The order of the low levels of He₄H⁷⁺ (centred tetrahedron, R = 1.25 bohr)

Two electrons move in the continuum around fixed nuclei: He(1), He(2), He(3) and He(4) form a regular tetrahedron, at a distance R from H at its centre, where R = 1.25. In atomic units Ĥ = h₁ + h₂ + 1/r₁₂, with h = −∇²/2 − 1/r_H − 2/r_He(1) − 2/r_He(2) − 2/r_He(3) − 2/r_He(4). Energies omit the nuclear repulsion, 4·2/1.25 + 6·4/2.0412 ≈ 18.158. The point group is Td, with H at (0, 0, 0) and He(1) at (0.72, 0.72, 0.72) and the others placed by symmetry. Levels are numbered 1¹A₁, 2¹A₁, … in each sector. How much of their order can be proved?

Bounds are rounded outwards (lower ones down, upper ones up). Gaps come from the printed numbers.

The states of h below −2.68 are counted by the eigenvalues above 1 of its Birman–Schwinger kernel. Expanding that in 1425 Sturmians, with a bound on the rest, shows that eigenvalue number 15 is at most 0.949, so there are only 14: 3×a₁ + 3×t₂ + e. Gaussian orbitals |i⟩ approximate those, and t₂ + a₁ more allow for correlation. Bounds on their residuals prove h ≥ Σ eᵢ|i⟩⟨i| − 2.68(1 − P), where P projects on all 18. These are the main ones used below, with their radius about the centre of charge, their mean inverse distance from each kind of centre (which shows where they sit) and their e:

orbital | √⟨r²⟩ | ⟨1/r_H⟩ | ⟨1/r_He(1)⟩ | e
1a₁ | 1.04 | 1.39 | 0.85 | −6.735
1t₂ | 1.36 | 0.85 | 0.93 | −5.583
2a₁ | 1.50 | 1.31 | 0.78 | −4.192
2t₂ | 1.62 | 0.74 | 0.67 | −3.751
1e | 1.8 | 0.65 | 0.59 | −3.380

Without repulsion a configuration has its bare energy, the sum of its e. A state with an electron outside P is only known to lie above −6.735 − 2.68 = −9.415, a ceiling on every bound from these orbitals. Bazley's projection restores part of the repulsion: by Cauchy–Schwarz, 1/r₁₂ is at least the operator that is (Q r₁₂ Q)⁻¹ on a set Q of configurations and 0 elsewhere, so that replacement lowers every level. Here Q holds all 324 products, and the true Ĥ in the same space gives upper bounds (76 s). Each gap is relative to the level's distance below the one-electron ion at −6.734.

level | leading configuration (uncertified) | its bare energy | lower | upper | gap
1¹A₁ | (1a₁)² 97% | −6.735 − 6.735 = −13.470 | −12.636 | −12.589 | 0.80%
1³T₂ | 1a₁ 1t₂ over 99% | −6.735 − 5.583 = −12.318 | −11.726 | −11.707 | 0.38%
1¹T₂ | 1a₁ 1t₂ 92% | −6.735 − 5.583 = −12.318 | −11.532 | −11.470 | 1.3%
1³T₁ | (1t₂)² over 99% | −5.583 − 5.583 = −11.166 | −10.640 | −10.620 | 0.51%
1¹E | (1t₂)² 98% | −5.583 − 5.583 = −11.166 | −10.637 | −10.615 | 0.57%
2¹T₂ | (1t₂)² 83% | −5.583 − 5.583 = −11.166 | −10.365 | −10.264 | 2.9%
2¹A₁ | (1t₂)² 59% | −5.583 − 5.583 = −11.166 | −10.325 | −10.196 | 3.7%
1³A₁ | 1a₁ 2a₁ 99% | −6.735 − 4.192 = −10.927 | −10.311 | −10.273 | 1.1%
3¹A₁ | 1a₁ 2a₁ 60% | −6.735 − 4.192 = −10.927 | −10.030 | −9.892 | 4.4%
2³T₂ | 1a₁ 2t₂ 99% | −6.735 − 3.751 = −10.486 | −9.910 | −9.870 | 1.3%
3¹T₂ | 1a₁ 2t₂ 89% | −6.735 − 3.751 = −10.486 | −9.842 | −9.763 | 2.6%
1³E | 1a₁ 1e 99% | −6.735 − 3.380 = −10.115 | −9.599 | −9.531 | 2.4%
2¹E | 1a₁ 1e 95% | −6.735 − 3.380 = −10.115 | −9.579 | −9.489 | 3.3%

The same calculation puts every other level at −9.415 or above, so exactly 3·1 + 2·2 + 4·3 + 1·6 + 3·9 = 52 states lie lower, counting each level's spin and spatial degeneracy. The proved order is 1¹A₁ < 1³T₂ < 1¹T₂ < {1³T₁, 1¹E} < {2¹T₂, 2¹A₁, 1³A₁} < {3¹A₁, 2³T₂} < 3¹T₂ < {1³E, 2¹E}, with overlapping enclosures in braces.

Separate Temple–Lehmann bounds with correlated Gaussians narrow 1¹A₁ to [−12.596133, −12.595904], 1³T₂ to [−11.7093305, −11.7092437], 2¹A₁ to [−10.2273, −10.2229] and 3¹A₁ to [−9.9346, −9.9264]. That sharpens the order to 1¹A₁ < 1³T₂ < 1¹T₂ < {1³T₁, 1¹E} < {2¹T₂, 1³A₁} < 2¹A₁ < 3¹A₁ < 2³T₂ < 3¹T₂ < {1³E, 2¹E}.

Where one configuration makes up at least half of both a triplet and a singlet of the same symmetry, the best of these enclosures test Hund's rule. The means are those of the pure configuration in each spin:

configuration | levels | ⟨r₁₂⟩ | ⟨1/r₁₂⟩ | singlet − triplet | lower level
1a₁ 1t₂ | 1³T₂, 1¹T₂ | 1.80, 1.38 | 0.623, 0.960 | [0.1772437, 0.2393305] | triplet
1a₁ 2a₁ | 1³A₁, 3¹A₁ | 1.72, 1.60 | 0.666, 0.965 | [0.3384, 0.3846] | triplet
1a₁ 2t₂ | 2³T₂, 3¹T₂ | 1.83, 1.75 | 0.630, 0.739 | [0.028, 0.147] | triplet
1a₁ 1e | 1³E, 2¹E | 1.96, 1.93 | 0.588, 0.650 | [−0.048, 0.110] | undecided